Thermal correlation of the spin-½ XYZ model on the edge-decorated diamond lattice at T = 20

The infinite edge-decorated diamond lattice has sites A to F in each cell (x,y,z). The bonds are A–B, A–F(0,0,−1), B–C, B–D, B–E(−1,0,0), C–F(0,−1,0), D–F, E–F and their translates, where a bare letter means cell 0. Each site has Pauli matrices X, Y, Z, and H is the sum of −XᵢXⱼ + 2 YᵢYⱼ − 3 ZᵢZⱼ over bonds. Bound ⟨Z₁Z₂⟩, where spin 1 is on A and spin 2 is on B, in any equilibrium state at temperature T = 20 that has all of H's symmetries.

Bounds are rounded outwards (lower ones down, upper ones up), unless marked "about". Gaps come from the printed numbers.

In equilibrium no local operator a can lower the free energy, which gives the energy–entropy balance ⟨a†[H,a]⟩/T ≥ ⟨a†a⟩ ln(⟨a†a⟩/⟨aa†⟩). The right side is convex, and so at least its tangent (1 + t)⟨a†a⟩ − c⟨aa†⟩ whenever c ≥ eᵗ.

Number the nearby sites 3 = F(0,0,−1), 4 = C, 5 = D, 6 = E(−1,0,0). Then [H, X₁] = −4iZ₁Y₂ − 6iY₁Z₂ − 4iZ₁Y₃ − 6iY₁Z₃ and [H, Z₁] = 2iY₁X₂ + 4iX₁Y₂ + 2iY₁X₃ + 4iX₁Y₃, and so on. Symmetry, with complex conjugation, reduces the averages needed below to m₁ = ⟨Z₁Z₂⟩, m₂ = ⟨X₁X₂⟩, m₃ = ⟨Y₁Y₂⟩, m₄ = ⟨Z₁Z₄⟩, m₅ = ⟨Z₂Z₃⟩, m₆ = ⟨Y₁Y₄⟩, m₇ = ⟨X₁X₄⟩, m₈ = ⟨Y₂Y₃⟩ and m₉ = ⟨X₂X₃⟩. Each inequality is scaled to whole numbers.

For a lower bound:
a = X₁X₂ − Y₁Y₂ has ⟨a†a⟩ = 2 + 2m₁, ⟨aa†⟩ = 2 + 2m₁ and ⟨a†[H,a]⟩ = 48m₁ + 8m₂ − 16m₃ + 36m₄ + 12m₅, and with t = 0, c = 1 gives 12m₁ + 2m₂ − 4m₃ + 9m₄ + 3m₅ ≥ 0.
a = X₂ − X₁ − iY₁Z₂ + iZ₁Y₂ has ⟨a†a⟩ = 4 − 4m₁ − 4m₂ − 4m₃, ⟨aa†⟩ = 4 + 4m₁ − 4m₂ + 4m₃ and ⟨a†[H,a]⟩ = −8 + 56m₁ + 24m₂ − 24m₃ − 36m₄ − 12m₅ + 24m₆ − 12m₇ + 8m₈ − 4m₉, and with t = 1/8, c = 17/15 gives −11 + 355m₁ + 35m₂ + 235m₃ − 54m₄ − 18m₅ + 36m₆ − 18m₇ + 12m₈ − 6m₉ ≥ 0.
a = −iY₂ + X₁Z₂ + iY₁ − Z₁X₂ has ⟨a†a⟩ = 4 − 4m₁ − 4m₂ − 4m₃, ⟨aa†⟩ = 4 + 4m₁ + 4m₂ − 4m₃ and ⟨a†[H,a]⟩ = −32 + 80m₁ + 48m₂ − 36m₄ − 12m₅ + 24m₆ − 12m₇ + 8m₈ − 4m₉, and with t = −1/8, c = 23/26 gives −203 + 1435m₁ + 1227m₂ − 5m₃ − 234m₄ − 78m₅ + 156m₆ − 78m₇ + 52m₈ − 26m₉ ≥ 0.
a = −iY₂ − X₁Z₂ − iY₁ − Z₁X₂ has ⟨a†a⟩ = 4 − 4m₁ + 4m₂ + 4m₃, ⟨aa†⟩ = 4 + 4m₁ − 4m₂ + 4m₃ and ⟨a†[H,a]⟩ = −16 + 64m₁ − 48m₃ − 36m₄ − 12m₅ − 24m₆ + 12m₇ − 8m₈ + 4m₉, and with t = −1/8, c = 23/26 gives −99 + 1331m₁ − 915m₂ − 307m₃ − 234m₄ − 78m₅ − 156m₆ + 78m₇ − 52m₈ + 26m₉ ≥ 0.
Added with weights 256, 11, 3, 5, these make −1225 + 17937m₁ + 3m₂ + 11m₃ − 162m₄ − 54m₅ + 84m₆ − 42m₇ + 28m₈ − 14m₉ ≥ 0. As no m exceeds 1 in size, m₁ ≥ 827/17937, about 0.046.

For an upper bound:
a = X₁X₂ + Y₁Y₂ − Z₁Z₂ has ⟨a†a⟩ = 3 − 2m₁ + 2m₂ + 2m₃, ⟨aa†⟩ = 3 − 2m₁ + 2m₂ + 2m₃ and ⟨a†[H,a]⟩ = 48m₁ + 16m₂ − 32m₃ − 36m₄ − 12m₅ − 24m₆ + 12m₇ − 8m₈ + 4m₉, and with t = 0, c = 1 gives 12m₁ + 4m₂ − 8m₃ − 9m₄ − 3m₅ − 6m₆ + 3m₇ − 2m₈ + m₉ ≥ 0.
a = X₁Z₂ − iY₁ has ⟨a†a⟩ = 2 + 2m₁, ⟨aa†⟩ = 2 − 2m₁ and ⟨a†[H,a]⟩ = 12 + 24m₁ + 12m₂ − 20m₃ + 12m₅, and with t = 1, c = 11/4 gives 21 − 83m₁ + 6m₂ − 10m₃ + 6m₅ ≥ 0.
a = X₂ + X₁ − iY₁Z₂ − iZ₁Y₂ has ⟨a†a⟩ = 4 + 4m₁ + 4m₂ − 4m₃, ⟨aa†⟩ = 4 − 4m₁ + 4m₂ + 4m₃ and ⟨a†[H,a]⟩ = 40 + 88m₁ + 56m₂ − 72m₃ + 36m₄ + 12m₅ + 24m₆ + 12m₇ + 8m₈ + 4m₉, and with t = 1, c = 11/4 gives 25 − 73m₁ + 29m₂ + 77m₃ + 9m₄ + 3m₅ + 6m₆ + 3m₇ + 2m₈ + m₉ ≥ 0.
a = −iY₂ − X₁Z₂ + iY₁ + Z₁X₂ has ⟨a†a⟩ = 4 + 4m₁ + 4m₂ − 4m₃, ⟨aa†⟩ = 4 − 4m₁ − 4m₂ − 4m₃ and ⟨a†[H,a]⟩ = 32 + 80m₁ + 48m₂ − 64m₃ + 36m₄ + 12m₅ + 24m₆ + 12m₇ + 8m₈ + 4m₉, and with t = 1, c = 11/4 gives 23 − 75m₁ − 83m₂ − 31m₃ + 9m₄ + 3m₅ + 6m₆ + 3m₇ + 2m₈ + m₉ ≥ 0.
Added with weights 7, 16, 4, 3, these make 505 − 1761m₁ − 9m₂ − m₃ + 96m₅ + 42m₇ + 14m₉ ≥ 0. As no m exceeds 1 in size, m₁ ≤ 667/1761, about 0.379.

Imposing this for every a on k connected sites, at 12 equally spaced t up to ±0.6875, with stationarity and positive density matrices on k + 1 sites, is a semidefinite program. Gaps are relative to a 14-site cluster's uncertified 0.15.
k | shapes of k sites | unknown averages | m₁ ≥ | m₁ ≤ | gap | time
1 | 2 | 3 | −0.184 | 1.000 | 789% | 0.2 s
2 | 1 | 9 | 0.069 | 0.328 | 173% | 0.2 s
3 | 2 | 42 | 0.109 | 0.208 | 66% | 2 s
4 | 2 | 195 | 0.120 | 0.187 | 45% | 60 s

At k = 3, the range is [−0.991, 0.938] without the balance inequalities, [0.108, 0.492] with only the negative t, [0.096, 0.208] with only the positive t, and [0.108, 0.210] with four t up to ±0.5625. Leaving out stationarity changes neither end by as much as 0.001. At other temperatures, with the t spaced to suit, it is [0.035, 0.041] at T = 80, [0.066, 0.087] at T = 40, [0.138, 0.514] at T = 10 and [0.136, 0.837] at T = 5.